Bottom of the lowest band, from local energies, in a simple cubic lattice with space group Pa3̄

A particle in the infinite continuum has H = −∇² + V, where

V = −1.5 C₁ − 0.8 C₂ + 0.8 C₃
C₁ = cos x cos y cos z
C₂ = cos 2x + cos 2y + cos 2z
C₃ = sin 2x cos y sin z + cyclic

Lengths are in units of a/2π and energies of (2πħ/a)²/2m, for a cube of side a. Reciprocal vectors G = (h, j, l) have integer entries, and |G|² = h² + j² + l². Bound the least energy E₀, which is measured from V's mean. “+ cyclic” adds the two images, under x → y → z → x, of all the terms before it in its sum.

Bounds are rounded outwards (lower ones down, upper ones up). Percentages come from the printed numbers.

Term by term V ≥ −(1.5×1 + 0.8×3 + 0.8×3) = −6.3, and subdividing the cell proves V ≥ v = −3.91. To improve on E₀ ≥ −3.91, write H = (∇ + ∇S)†·(∇ + ∇S) + ε, with S real and periodic. Here ε = V + ∇²S − |∇S|² is the local energy of exp(−S). The first term is nonnegative and annihilates exp(−S), so min ε ≤ E₀ ≤ max ε (Barta).

Build S from C₁, C₂ and C₃. Each symmetrized wave C below has −∇²C = tC, so its coefficient in ∇Cᵢ·∇Cⱼ is that in CᵢCⱼ times (tᵢ + tⱼ − t)/2.

wave | t | size at most
C₁ | 3 | 1
C₂ | 4 | 3
C₃ | 6 | 3
C₄ = cos(2x + y) − cos(2x − y) + cyclic | 5 | 6
C₅ = cos(2x + 2y) + cos(2x − 2y) + cyclic | 8 | 6
C₆ = cos 2x sin 2y sin z + cyclic | 9 | 3
C₇ = cos 3x cos y cos z + cyclic | 11 | 3
C₈ = cos 2x cos 2y cos 2z | 12 | 1
C₉ = cos(3x + 2z) − cos(3x − 2z) + cyclic | 13 | 6
C₁₀ = sin 3x sin 2y cos z + cyclic | 14 | 3
C₁₁ = cos 3x sin y sin 2z + cyclic | 14 | 3
C₁₂ = cos 4x + cos 4y + cos 4z | 16 | 3
C₁₃ = sin 3x cos 2y sin 2z + cyclic | 17 | 3
C₁₄ = sin 4x cos y sin z + cyclic | 18 | 3
C₁₅ = cos(4x + 2y) + cos(4x − 2y) + cyclic | 20 | 6
C₁₆ = cos(4x + 2z) + cos(4x − 2z) + cyclic | 20 | 6
C₁₇ = cos 3x sin 3y sin 2z + cyclic | 22 | 3
C₁₈ = cos 4x cos 2y cos 2z + cyclic | 24 | 3

C₁² = 1/8 + (1/8) C₂ + (1/16) C₅ + (1/8) C₈, so |∇C₁|² = 3/8 + (1/8) C₂ − (1/16) C₅ − (3/8) C₈
C₁C₂ = (3/2) C₁ + (1/2) C₇, so ∇C₁·∇C₂ = 3 C₁ − C₇
C₁C₃ = −(1/16) C₄ + (1/8) C₆ − (1/16) C₉ + (1/8) C₁₃, so ∇C₁·∇C₃ = −(1/8) C₄ + (1/8) C₉ − (1/2) C₁₃
C₂² = 3/2 + C₅ + (1/2) C₁₂, so |∇C₂|² = 6 − 2 C₁₂
C₂C₃ = (1/2) C₁₀ + (1/2) C₁₁ + (1/2) C₁₄, so ∇C₂·∇C₃ = −C₁₀ − C₁₁ − 2 C₁₄
C₃² = 3/8 + (1/4) C₃ − (1/16) C₅ + (1/4) C₁₀ − (1/4) C₁₁ − (1/8) C₁₂ − (1/16) C₁₅ + (1/16) C₁₆ − (1/4) C₁₇ + (1/8) C₁₈, so |∇C₃|² = 9/4 + (3/4) C₃ − (1/8) C₅ − (1/4) C₁₀ + (1/4) C₁₁ + (1/4) C₁₂ + (1/4) C₁₅ − (1/4) C₁₆ + (5/4) C₁₇ − (3/4) C₁₈

For S = s₁C₁ + s₂C₂ + s₃C₃, ε has mean −0.375 s₁² − 6 s₂² − 2.25 s₃², and its terms include C₁ times −1.5 − 3 s₁ − 6 s₁s₂, C₂ times −0.8 − 4 s₂ − 0.125 s₁² and C₃ times 0.8 − 6 s₃ − 0.75 s₃².

The coefficients −0.5, −0.2 and 2/15 would make ∇²S cancel V. Tuned for a term-by-term estimate, S = −0.2 C₂ + 0.13 C₃ gives
ε = −0.278025 − 1.5 C₁ + 0.007325 C₃ + 0.0021125 C₅ − 0.047775 C₁₀ − 0.056225 C₁₁ + 0.075775 C₁₂ − 0.104 C₁₄ − 0.004225 C₁₅ + 0.004225 C₁₆ − 0.021125 C₁₇ + 0.012675 C₁₈.
The waves add up to at most 2.5381 in size, so E₀ ≥ −2.817.

Tuned for the true minimum, S = −0.6 C₁ − 0.15 C₂ + 0.1 C₃ gives
ε = −0.2925 − 0.24 C₁ − 0.245 C₂ + 0.1925 C₃ − 0.015 C₄ + 0.02375 C₅ + 0.18 C₇ + 0.135 C₈ + 0.015 C₉ − 0.0275 C₁₀ − 0.0325 C₁₁ + 0.0425 C₁₂ − 0.06 C₁₃ − 0.06 C₁₄ − 0.0025 C₁₅ + 0.0025 C₁₆ − 0.0125 C₁₇ + 0.0075 C₁₈.
At (0, 0, π), ε ≈ −0.900, and subdivision proves −0.903 ≤ ε ≤ 0.61 everywhere.

Since min ε is concave in S, it can be maximized numerically, and then proved by subdivision. The listed waves join S in order of their terms' sizes in the last ε above. The shortfall is measured from the upper end of −0.4962 ≤ E₀ ≤ −0.4961, which Ritz's method and a Schur complement give in 574 fully symmetric functions (the ground state is positive, so it has that symmetry).

waves in S | rounded coefficients of C₁, C₂, C₃ | E₀ ≥ | relative shortfall | time
C₁, C₂ and C₃ | −0.59, −0.15, 0.10 | −0.902 | 82% | 0.8 s
+ C₇, C₁₃ | −0.66, −0.18, 0.12 | −0.676 | 36% | 0.5 s
+ C₅, C₈, C₁₄ | −0.68, −0.17, 0.12 | −0.657 | 32% | 0.7 s
+ C₄, C₉, C₁₀, C₁₁, C₁₂ | −0.72, −0.18, 0.12 | −0.604 | 22% | 0.8 s
+ C₆, C₁₅, C₁₆, C₁₇, C₁₈ | −0.71, −0.19, 0.12 | −0.564 | 14% | 0.95 s

Add one wave to C₁, C₂ and C₃ and optimize again, for six of the 15 others. C₇ with a rounded coefficient of 0.027 gives E₀ ≥ −0.719 (removing 45% of the shortfall), C₁₂ with 0.0052 gives −0.876 (6.4%), C₁₃ with −0.0043 gives −0.884 (4.4%) and C₁₄ with −0.0025 gives −0.882 (4.9%). C₅ and C₈ each remove little or nothing.

Second-order perturbation theory gives −1.5²×(1/8)/3 − 0.8²×(3/2)/4 − 0.8²×(3/8)/6 ≈ −0.3738, which is provably too high, by about 25% of |E₀|.